A one-dimensional cluster A₃BC with contact forces

The real line holds three bosons A of mass 5, one particle B of mass 1 and a fixed centre C. H = Σpᵢ²/2mᵢ + Σgᵢⱼδ(xᵢ − xⱼ) over ten pairs (ħ = 1), where g(AA) = −1, g(AB) = −1, g(AC) = −2 and g(BC) = −1. Is A₃BC stable, and where is the bottom E of its spectrum?

Decimal bounds, including those on the margin of stability, are rounded outwards (lower ones down, upper ones up). Percentages come from the printed bounds.

A pair of reduced mass μ has the cusp exp(−κ|x|), with κ = −μg: κ(AA) = 1 × 5/2 = 5/2, κ(AB) = 1 × 5/6 = 5/6, κ(AC) = 2 × 5 = 10 and κ(BC) = 1 × 1 = 1. So A₂ is bound at −½ × 5/2 × 1 = −5/4, AB is bound at −½ × 5/6 × 1 = −5/12, AC is bound at −½ × 10 × 2 = −10 and BC is bound at −½ × 1 × 1 = −1/2.

Share each particle's kinetic energy equally among its attractive pairs (four for A, four for B), which then have reduced masses μ(AA) = 10, μ(AB) = 10/3, μ(AC) = 20 and μ(BC) = 4. That gives E ≥ −Σμg²/2 = −142.

Barta: E is at least the least Hψ/ψ of any positive ψ. The product ψ of the ten cusps cancels every δ, and decays in each gap at the rate a = Σκ of the pairs spanning it. With vᵢ = −∂ᵢ ln ψ/mᵢ, the ten orderings up to reflection have
ordering | a | v | Hψ/ψ = −Σ½mv² | probability, rounded to sum to 1
AAABC | 95/6, 80/3, 65/2, 31 | −19/6, −13/6, −7/6, 3/2, 0 | −124/3 | 0.0158
AAACB | 95/6, 80/3, 65/2, 7/2 | −19/6, −13/6, −7/6, 0, 7/2 | −139/3 | 0.1401
AABAC | 95/6, 80/3, 161/6, 31 | −19/6, −13/6, −1/6, −5/6, 0 | −347/9 | 0.0192
AABCA | 95/6, 80/3, 161/6, 95/6 | −19/6, −13/6, −1/6, 0, 19/6 | −557/9 | 0.0375
AACAB | 95/6, 80/3, 53/3, 7/2 | −19/6, −13/6, 0, 17/6, 7/2 | −63 | 0.2578
AACBA | 95/6, 80/3, 53/3, 95/6 | −19/6, −13/6, 0, 11/6, 19/6 | −572/9 | 0.0570
ABAAC | 95/6, 53/3, 161/6, 31 | −19/6, −11/6, −11/6, −5/6, 0 | −332/9 | 0.0289
ABACA | 95/6, 53/3, 161/6, 95/6 | −19/6, −11/6, −11/6, 0, 19/6 | −542/9 | 0.0566
ACAAB | 95/6, 161/6, 53/3, 7/2 | −19/6, 0, 11/6, 17/6, 7/2 | −179/3 | 0.2562
BAAAC | 7/2, 53/3, 161/6, 31 | −7/2, −17/6, −11/6, −5/6, 0 | −109/3 | 0.1309
The least value, in AACBA, proves E ≥ −572/9 ≥ −63.5556. The probabilities go as 1/Πa, and averaging with their unrounded values gives E ≤ −54.5874.

The v need not be a gradient. Squaring ∂ᵢ + mᵢvᵢ proves E ≥ −max Σ½mv² whenever the separation speeds of two neighbours, before and after their exchange, add up to at least −2g: 2 for AA, 2 for AB, 4 for AC and 2 for BC. The centre C keeps v = 0. The optimum rounds to this, with v reversed and negated in mirror images.
ordering | v | Σ½mv²
AAABC | −3.57, −2.57, −1.57, 1.19, 0 | 55.2448
AAACB | −3.46, −2.46, −1.46, 0, 3.19 | 55.47505
AABAC | −3.63, −2.63, −0.67, −1.43, 0 | 55.5712
AABCA | −3.25, −2.25, −0.25, 0, 2.57 | 55.606
AACAB | −3.05, −2.05, 0, 2.54, 3.37 | 55.56995
AACBA | −3.01, −2.01, 0, 1.75, 2.92 | 55.59775
ABAAC | −3.67, −2.43, −2.39, −1.39, 0 | 55.7352
ABACA | −3.25, −1.99, −1.99, 0, 2.61 | 55.3168
ACAAB | −2.63, 0, 1.95, 2.95, 3.69 | 55.3628
BAAAC | −4.13, −3.37, −2.37, −1.37, 0 | 55.6552
In AACAB, for instance, AA has 2 × 1 = 2, AC has 2.05 + 1.95 = 4 with ACAAB, CA has 2.54 + 1.46 = 4 with AAACB and AB has 0.83 + 1.17 = 2 with AACBA. Hence E ≥ −55.7352.

For an upper bound, let the rate in a gap depend freely on the two groups that it separates: a = 15.2 for A–A₂BC, 3.5 for B–A₃C, 34 for C–A₃B, 26.5 for A₂–ABC, 17.3 for AB–A₂C, 27.4 for AC–A₂B and 34.3 for BC–A₃.
ordering | probability, rounded to sum to 1 | v | Σ½mv² | contacts Σga
AAABC | 0.0139 | −3.04, −2.26, −1.56, 0.3, 0 | 42.00 | −15.2 − 26.5 − 34.3 − 34 = −110
AAACB | 0.1356 | −3.04, −2.26, −1.56, 0, 3.5 | 48.08 | −15.2 − 26.5 − 68.6 − 3.5 = −113.8
AABAC | 0.0175 | −3.04, −2.26, −0.9, −1.32, 0 | 40.63 | −15.2 − 26.5 − 27.4 − 68 = −137.1
AABCA | 0.0391 | −3.04, −2.26, −0.9, 0, 3.04 | 59.38 | −15.2 − 26.5 − 27.4 − 30.4 = −99.5
AACAB | 0.2689 | −3.04, −2.26, 0, 2.76, 3.5 | 61.04 | −15.2 − 53 − 34.6 − 3.5 = −106.3
AACBA | 0.0619 | −3.04, −2.26, 0, 2.1, 3.04 | 61.18 | −15.2 − 53 − 17.3 − 15.2 = −100.7
ABAAC | 0.0268 | −3.04, −2.1, −2.02, −1.32, 0 | 39.87 | −15.2 − 17.3 − 27.4 − 68 = −127.9
ABACA | 0.0599 | −3.04, −2.1, −2.02, 0, 3.04 | 58.61 | −15.2 − 17.3 − 54.8 − 30.4 = −117.7
ACAAB | 0.2601 | −3.04, 0, 2.02, 2.76, 3.5 | 58.47 | −30.4 − 54.8 − 17.3 − 3.5 = −106
BAAAC | 0.1163 | −3.5, −2.76, −2.02, −1.32, 0 | 39.73 | −3.5 − 17.3 − 27.4 − 68 = −116.2
The unrounded entries give E ≤ −54.8817, and sums of 3, 8 and 24 such functions, with identical particles told apart and then symmetrized, give −54.9583, −55.0636 and −55.1625 (2.5 s).

Against E ≤ −55.1625, relative gaps are 157% for shared kinetic energy, 15% for Barta and 0.61% for the unrounded v, whose bound is −55.4973 (20 ms). Uncertified, the optimum's multipliers (and the trial state) give probability 0.298 (0.281) to AACAB, 0.269 (0.264) to ACAAB and 0.130 (0.135) to AAACB, the trial state's three likeliest orderings, while ⟨δ⟩ is 7.83 (7.68) for AA, 2.88 (2.84) for AB, 12.63 (12.60) for AC and 3.07 (3.06) for BC.

The same bound on the fragments gives thresholds of at least −49.0840 for B + A₃C, at least −29.7431 for A + A₂BC, at least −26.3581 for AB + A₂C, at least −13.0683 for A₂ + ABC, at least −12.6724 for AC + A₂B, at least −8.0145 for C + A₃B and −11/2 for BC + A₃. So A₃BC is stable, by at least 6.0785, or about 11% of |E|.